Zero-point energy of ¹²⁰Sn¹²⁷I from local energies

The ²Π state of ¹²⁰Sn¹²⁷I, not rotating and with electron spin ignored, is modelled in cm⁻¹ on the whole line by

H = −0.3937 d²/dx² + V, V = 23920y² − 600y³ + 2000y⁴, y = 1 − e⁻ˣ < 1.

Here x = 1.2(r − 2.727) for a bond length r in Å, and the reduced mass 61.652 u gives the kinetic coefficient K = 0.3937. V was fitted to CCSD(T)/def2-TZVPP energies from 2.52 to 3.09 Å (rms error 0.6 cm⁻¹ about its unrounded minimum) and made to keep a single well outside that range; the rounded numbers define H.

Enclose the lowest eigenvalue E₀, and test the spectroscopic formulas for ¹²⁰Sn¹²⁷I against it. All claims are about this model, not about experiment.

Bounds, including any figure marked "at least", are rounded outwards (lower ones down, upper ones up). Slacks and percentages come from the printed numbers.

Expanding, V = 23920(x² − 1.025x³ + 0.7046x⁴ + …). Perturbation theory then gives levels Y₀₀ + ωₑ(v + ½) − ωₑxₑ(v + ½)², with ωₑ = 2√(0.3937·23920) = 194.0855894, ωₑxₑ = 0.3596005 and Dunham's constant Y₀₀ = 0.0135245.

A Morse curve D(y − η)² has levels (2v + 1)√(KD)(1 − η) − K(v + ½)². With D = 23875 and η = 0, V minus that curve is about 45y² − 600y³ + 2000y⁴, which is at least −0.0001 (lowest at y = 0.000). So

E₀ ≥ √(0.3937·23875) − 0.3937/4 − 0.0001 ≥ 96.852.

For A = d/dx + W(y), H = K A†A + U with U = V − KW² + K(1 − y)dW/dy, so E₀ ≥ min U. A linear W repeats the Morse comparison. A term wy² in W would cancel the −600y³ at w ≈ −3.09, and keeps U bounded below for |w| < √(2000/0.3937) = 71.3. Take

W = −0.51253 + 246.54y − 3.09y²,
U ≈ 96.9594 − 0.0006723y − 8.676y² − 0.1519y³ + 1996y⁴.

U has minima 96.9500 at y = −0.047 and 96.9499 at y = 0.047, so E₀ ≥ 96.949. That removes 85% of the Morse bound's slack. It is still 0.017 under the best upper bound below, 96.96636714. In an uncertified grid solution the discarded K⟨A†A⟩ accounts for under 10⁻⁵ cm⁻¹, and the rest is the mean of U above the bound.

From above, take φ = exp(−246.08x − 246.6e⁻ˣ). Integrating by parts, 493.2⟨yⁿ⁺¹⟩ = (1.04 − n)⟨yⁿ⟩ + n⟨yⁿ⁻¹⟩, so ⟨y⟩ = 0.002109, ⟨y²⟩ = 0.00202774604, ⟨y³⟩ = 4.6041×10⁻⁶ and ⟨y⁴⟩ = 1.23159×10⁻⁵. The kinetic energy is 0.3937·246.08/2, and

E₀ ≤ ⟨H⟩ ≈ 48.4408480 + 48.5036853 − 0.0027624 + 0.0246318, at most 96.966403.

The local energy Hφ/φ ≈ 96.98 + 3.883y − 21.51y² − 600y³ + 2000y⁴ has variance σ² = 0.021982. Also V ≥ 23900(y − 7×10⁻⁵)² − 0.2, which puts E₁ above 289.9. Temple's inequality, E₀ ≥ ⟨H⟩ − σ²/(E₁ − ⟨H⟩), then lowers ⟨H⟩ by 0.021982/(289.9 − 96.966403) ≈ 0.0001139, to E₀ ≥ 96.966288.

Now multiply φ by a polynomial F(y). Any positive ψ gives Barta's bound E₀ ≥ min Hψ/ψ, which is the factorization with W = −ψ′/ψ; a linear program chooses F for it. Temple's bound uses the F of lowest energy (Ritz's). Each slack is the distance below 96.96636714, relative to the anharmonic shift |E₀ − ωₑ/2| = 0.0764.

degree ≤ | Barta | slack | Temple | slack | Ritz (upper) | time
0 | 95.013 | 2560% | 96.966288 | 0.10% | 96.966403 | 200 ms
2 | 96.837 | 169% | 96.966291 | 0.10% | 96.966402 | 400 ms
4 | 96.951 | 20% | 96.96636709 | 6.5×10⁻⁵% | 96.96636715 | 500 ms
6 | 96.966269 | 0.13% | 96.96636713 | 1.3×10⁻⁵% | 96.96636714 | 800 ms
8 | 96.9663636 | 0.0046% | 96.96636713 | 1.3×10⁻⁵% | 96.96636714 | 2.5 s

Barta's certificate for degree ≤ 4 is F = 1 − 0.00745y + 0.027y² + 1.05y³ + 0.5y⁴. Its local energy dips to 96.9516 at y = −0.045 and 96.9519 at y = 0.044, while φ has an rms width of 0.045 in y. Sturm's theorem shows that neither F nor (H − 96.951)(Fφ)/φ has a root with y ≤ 1.

Barta's bound passes Temple's for φ alone at degree 8. For ¹²⁰Sn¹²⁷I the best enclosure is 96.96636713 ≤ E₀ ≤ 96.96636714 cm⁻¹. Hence ωₑ/2 = 97.0428 is too high by at least 0.076, ωₑ/2 − ωₑxₑ/4 = 96.9529 is too low by at least 0.013 and ωₑ/2 − ωₑxₑ/4 + Y₀₀ = 96.9664191 is too high by at least 5.1×10⁻⁵.

Gaps and ratios use the printed bounds unless stated. Intermediate decimals and uncertified values are each rounded from full precision. The final lower bound is the table's at degree 6, and the worked certificates are lower rungs.